C–H stretches of methyloxirane with 3 quanta

In methyloxirane (SMILES CC1CO1), take 3 C–H bonds that share their C atom, namely those of the CH₃ group, and no other motion. With Δrᵢ a bond's extension and Morse parameters a = (1.93, 1.94, 1.93) Å⁻¹, let xᵢ = aᵢΔrᵢ ∈ ℝ, pᵢ = −i∂/∂xᵢ and yᵢ = 1 − exp(−xᵢ). Masses, angles and B3LYP/def2-SVP force constants, rounded, give in cm⁻¹

H = 67.5(p₁² + p₃²) + 68.2p₂² − 3.26p₁p₂ − 3.36p₁p₃ − 3.22p₂p₃ + 36000y₁² + 35200y₂² + 35500y₃² + 290y₁y₂ + 220y₁y₃ + 370y₂y₃.

With eigenvalues E₀ ≤ E₁ ≤ … counted by multiplicity, enclose the cluster E₁₀ to E₁₉, in which the bonds share 3 quanta. All claims are about this model, not about experiment.

Bounds, including derived ones and the highest Ritz value, are rounded outwards (lower ones down, upper ones up), and the fraction paid for each cross term is rounded up. Percentages come from the printed numbers.

Uncoupled, the Morse levels are 3117.691(v + ½) − 67.5(v + ½)² for bond 1, 3098.800(v + ½) − 68.2(v + ½)² for bond 2 and 3095.965(v + ½) − 67.5(v + ½)² for bond 3. In products of those states the cluster's diagonal energies are 13150.4 for |300⟩; 13401.3 for |210⟩; 13399.6 for |201⟩; 13379.8 for |120⟩; 13515.3 for |111⟩; 13377.9 for |102⟩; 13085.7 for |030⟩; 13358.5 for |021⟩; 13358.4 for |012⟩; 13085.4 for |003⟩. Moving one quantum gives elements such as ⟨300|H|210⟩ = −46.7, ⟨300|H|201⟩ = −51.0, ⟨210|H|201⟩ = −26.8, ⟨210|H|120⟩ = −54.0 and ⟨210|H|111⟩ = −43.2; for harmonic bonds 1 and 2 with a single quantum it would be −1.63·22.91 + 145/22.91 = −31.0, where 22.91 is the geometric mean of √(36000/67.5) and √(35200/68.2). The eigenvalues of this block are the usual local-mode estimate, and are not bounds.

To count levels, pay for each cross term out of its two squares (2|ab| ≤ a² + b²). That leaves (0.95, 0.951, 0.951) of the pᵢ² terms and (0.991, 0.989, 0.99) of the yᵢ² terms, so H is at least a sum of Morse oscillators with levels 3025.044(v + ½) − 64.125(v + ½)² for bond 1, 3005.259(v + ½) − 64.8582(v + ½)² for bond 2 and 3004.028(v + ½) − 64.1925(v + ½)² for bond 3. It gives E₁₀ ≥ 12706.3, which is 356 too low. But it has just 20 states with at most 3 quanta, and the lowest of the others, |040⟩, proves E₂₀ ≥ 15192.7.

That is 1638 above the highest Ritz value in those 20 products, 13554.55, so Temple's inequality, with that Ritz vector's variance, gives E₁₉ ≥ 13546.28. For the other levels it would divide by spacings inside the cluster. Lehmann's method needs only the outer gap: if (H − λ)(H − 15192.7) is negative on a j-dimensional space, then E_(20−j) > λ. The table gives the distance between Lehmann's and Ritz's bounds before rounding (but with their floating-point margins), for three levels and for the widest in the cluster, which is also given relative to the cluster's spread of 490.

quanta in the basis | functions | E₀ | E₁₀ | E₁₉ | widest | widest/spread | time
≤ 3 | 20 | 0.0039 | 9.0 | 8.2 | 16 | 3.3% | 50 ms
≤ 5 | 56 | 4.9×10⁻⁵ | 1.5 | 1.2 | 2.4 | 0.49% | 100 ms
≤ 7 | 120 | 1.7×10⁻⁶ | 0.029 | 0.025 | 0.035 | 0.0071% | 300 ms
≤ 9 | 220 | 7.8×10⁻⁷ | 0.0012 | 0.00070 | 0.0012 | 0.00024% | 900 ms

The best enclosures are 4604.92658 ≤ E₀ ≤ 4604.92659 and the following. The last column is the Ritz state's weight on products with all quanta in one bond, uncertified.

level | enclosure | block's eigenvalue | which is | weight
E₁₀ | [13062.0398, 13062.0410] | 13065.14 | too high | 0.91
E₁₁ | [13068.4129, 13068.4142] | 13071.37 | too high | 0.95
E₁₂ | [13125.4838, 13125.4850] | 13128.55 | too high | 0.90
E₁₃ | [13273.7164, 13273.7177] | 13277.53 | too high | 0.12
E₁₄ | [13337.4068, 13337.4079] | 13340.57 | too high | 0.04
E₁₅ | [13342.7608, 13342.7619] | 13345.92 | too high | 0.04
E₁₆ | [13412.0806, 13412.0815] | 13414.10 | too high | 0.01
E₁₇ | [13441.6250, 13441.6260] | 13443.62 | too high | 0.03
E₁₈ | [13469.3646, 13469.3654] | 13471.13 | too high | 0.002
E₁₉ | [13552.1715, 13552.1723] | 13554.29 | too high | 0.004

The same calculation encloses the lower clusters. The lowest 3 levels of a cluster span [99.232, 99.233] with 1 quantum, [65.827, 65.829] with 2 and [63.442, 63.446] with 3. So for these C–H bonds the span provably shrinks from 1 to 3 quanta.

Gaps and ratios use the printed bounds unless stated. Intermediate decimals and uncertified values are each rounded from full precision.